Building a superpotential for a charge with two screening lengths in four dimensions, one function at a time

In the continuum in four dimensions, H = −½∇² + V(r) in atomic units, with V(r) = −(30e^(−r) + 10e^(−4r))/r. Bound the lowest level E with ℓ = 0 and with ℓ = 2 by factorizing H. Errors are relative to the binding energy.

Bounds are rounded outwards (lower ones down, upper ones up). Errors come from the printed numbers, unless stated otherwise; those marked "under" are worst cases, rounded up.

For ℓ = 0 and any φ(r), let A = d/dr − 3/(2r) + φ. On reduced radial functions H = ½A†A + L, where L = V + ½(φ′ + 3φ/r − φ²), so E ≥ inf L (Barta), as A†A ≥ 0. If the solution of Au = 0 has a finite norm and energy, it gives the upper bound ⟨L⟩. Maximizing inf L is a convex problem. Of 27 candidate terms, each step adds the one that does best and can be rounded and proved in interval arithmetic, with near ties going to the shorter formula. A few of the others, picked by rank, are compared with it, using unrounded and uncertified optima. The tables give each step's bounds, L at a few radii, and the time to round and prove the lower bound. Errors are measured from the middle of the node count's interval.

1. Alone, 1/(0.2 + r) leaves an error of 18%. Using a constant instead would make it 1.2 times as large, and using e^(−5r) instead would make it 1.3 times as large. With φ = 7/(0.2 + r), L = 10.5/(r(0.2 + r)) − 28/(0.2 + r)² − 30e^(−r)/r − 10e^(−4r)/r ≥ −345, tightest at r ≈ 0.055. Here u = r^(3/2) (0.2 + r)⁻⁷.
2. Adding r/(0.04 + r²) removes 95% of the error. That gain would be 99% as large with a constant, 95% with e^(−10r) and under 1% with 1/r. With φ = 5.46/(0.2 + r) + 3.96r/(0.04 + r²), L = 8.19/(r(0.2 + r)) + 7.92/(0.04 + r²) − 17.6358/(0.2 + r)² − 21.6216r/((0.2 + r)(0.04 + r²)) − 30e^(−r)/r − 11.8008r²/(0.04 + r²)² − 10e^(−4r)/r ≥ −294.4, tightest at r ≈ 0.032 and 0.099. Here u = r^(3/2) (0.04 + r²)^(−1.98) (0.2 + r)^(−5.46).
3. Adding a constant removes 93% of the error. That gain would be 59% as large with r e^(−25r²), 13% with r e^(−50r) and under 1% with 1/r. With φ = 0.52/(0.2 + r) + 0.25r/(0.04 + r²) + 24.146, L = 36.219/r − 291.514658 + 0.78/(r(0.2 + r)) − 12.55592/(0.2 + r) + 0.5/(0.04 + r²) − 6.0365r/(0.04 + r²) − 0.3952/(0.2 + r)² − 0.13r/((0.2 + r)(0.04 + r²)) − 30e^(−r)/r − 0.28125r²/(0.04 + r²)² − 10e^(−4r)/r ≥ −292.17, tightest at r ≈ 0.038 and 0.12.
4. Adding r/(0.0025 + r²) removes 70% of the error. That gain would be 88% as large with r e^(−5r). With φ = 0.502/(0.2 + r) + 0.244r/(0.04 + r²) + 24.165 + 0.00523r/(0.0025 + r²), φ′ = −12.55/(1 + 5r)² − 6.1(1 + 5r)(5r − 1)/(1 + 25r²)² − 2.092(1 + 20r)(20r − 1)/(1 + 400r²)² and L ≥ −292.052, tightest at r ≈ 0.045 and 0.10.
5. Adding r e^(−25r²) removes 75% of the error. That gain would be 32% as large with e^(−5r). With φ = 0.52/(0.2 + r) + 0.4r/(0.04 + r²) + 24.074 + 0.0055r/(0.0025 + r²) − 3.52r e^(−25r²), φ′ = −13/(1 + 5r)² − 10(1 + 5r)(5r − 1)/(1 + 25r²)² − 2.2(1 + 20r)(20r − 1)/(1 + 400r²)² + (176r² − 3.52)e^(−25r²) and L ≥ −292.014, tightest at r ≈ 0.013, 0.048 and 0.11.

A validated node count gives −292.001494 < E < −292.001493.
step | lower | error | upper | error | L(0.01) | L(0.038) | L(0.069) | L(0.11) | L(0.2) | time
1 | −345 | 18% | −283.2 | 3.0% | 434 | −319 | −337 | −286 | −189 | 30 ms
2 | −294.4 | 0.82% | −291.82 | 0.062% | −259.7 | −294.0 | −293.2 | −294.1 | −263.0 | 80 ms
3 | −292.17 | 0.058% | −292.00136 | 0.000046% | −287.08 | −292.16 | −292.03 | −292.15 | −291.22 | 0.1 s
4 | −292.052 | 0.017% | −292.00133 | 0.000056% | −291.959 | −292.047 | −292.036 | −292.045 | −290.91 | 0.3 s
5 | −292.014 | 0.0043% | −292.0014927 | under 5×10⁻⁷% | −291.983 | −292.005 | −292.001 | −292.014 | −291.927 | 0.4 s

Refitting without one term multiplies the final unrounded error by 5300 (1/(0.2 + r)), 11 (r/(0.04 + r²)), 52 (a constant), 12 (r/(0.0025 + r²)) and 4.0 (r e^(−25r²)). At step 5 the dual optimum (uncertified), the lowest-energy distribution that these terms can't rule out, puts probabilities 0.033, 0.547, 0.410 and 0.010 at r ≈ 0.0132, 0.0477, 0.114 and 0.274. Its ⟨r⟩ ≈ 0.0760 and ⟨V⟩ ≈ −641 compare with the true 0.0758 and −642.

For ℓ = 2, L = V + ½(φ′ + 7φ/r − φ²).

1. Alone, 1/(1 + r) leaves an error of 12%. Using e^(−r) instead would make it 1.6 times as large, and using 1/√r instead would make it 3.0 times as large. With φ = 13.4/(1 + r), L = 46.9/(r(1 + r)) − 96.48/(1 + r)² − 30e^(−r)/r − 10e^(−4r)/r ≥ −21.2, tightest at r ≈ 0.34. Here u = r^(7/2) (1 + r)^(−13.4).
2. Adding r/√(1 + r²) removes 98% of the error. That gain would be 99% as large with a constant. With φ = 11.68/(1 + r) + 3.898r/√(1 + r²), L = 15.592/√(1 + r²) + 40.88/(r(1 + r)) − 7.597202r²/(1 + r²) − 45.52864r/((1 + r)√(1 + r²)) − 74.0512/(1 + r)² − 1.949r²/(1 + r²)^(3/2) − 30e^(−r)/r − 10e^(−4r)/r ≥ −19.03, tightest at r ≈ 0.29 and 0.69. Here u = r^(7/2) (1 + r)^(−11.68) exp(−3.898√(1 + r²)).
3. Adding a constant removes 82% of the error. That gain would be 98% as large with r/√(0.04 + r²). With φ = 7.5/(1 + r) + 1.25r/√(1 + r²) + 3.959, L = 13.8565/r − 7.8368405 + 5/√(1 + r²) − 4.94875r/√(1 + r²) + 26.25/(r(1 + r)) − 29.6925/(1 + r) − 0.78125r²/(1 + r²) − 9.375r/((1 + r)√(1 + r²)) − 31.875/(1 + r)² − 0.625r²/(1 + r²)^(3/2) − 30e^(−r)/r − 10e^(−4r)/r ≥ −18.9884, tightest at r ≈ 0.21 and 0.51.

A validated node count gives −18.9791746 < E < −18.9791745.
step | lower | error | upper | error | L(0.1) | L(0.26) | L(0.39) | L(0.57) | L(0.9) | time
1 | −21.2 | 12% | −18.69 | 1.5% | 8.1 | −20.2 | −20.9 | −18.3 | −13.2 | 20 ms
2 | −19.03 | 0.27% | −18.97893 | 0.0013% | −16.74 | −19.022 | −19.003 | −19.013 | −18.951 | 90 ms
3 | −18.9884 | 0.049% | −18.979142 | 0.00017% | −18.834 | −18.9855 | −18.9835 | −18.9858 | −18.855 | 0.1 s

At step 3 the dual optimum (uncertified), the lowest-energy distribution that these terms can't rule out, puts probabilities 0.316 and 0.684 at r ≈ 0.222 and 0.498. Its ⟨r⟩ ≈ 0.411 and ⟨V⟩ ≈ −67.0 compare with the true 0.415 and −67.0.

These factorizations alone put the excitation energy between 273.013 and 273.035.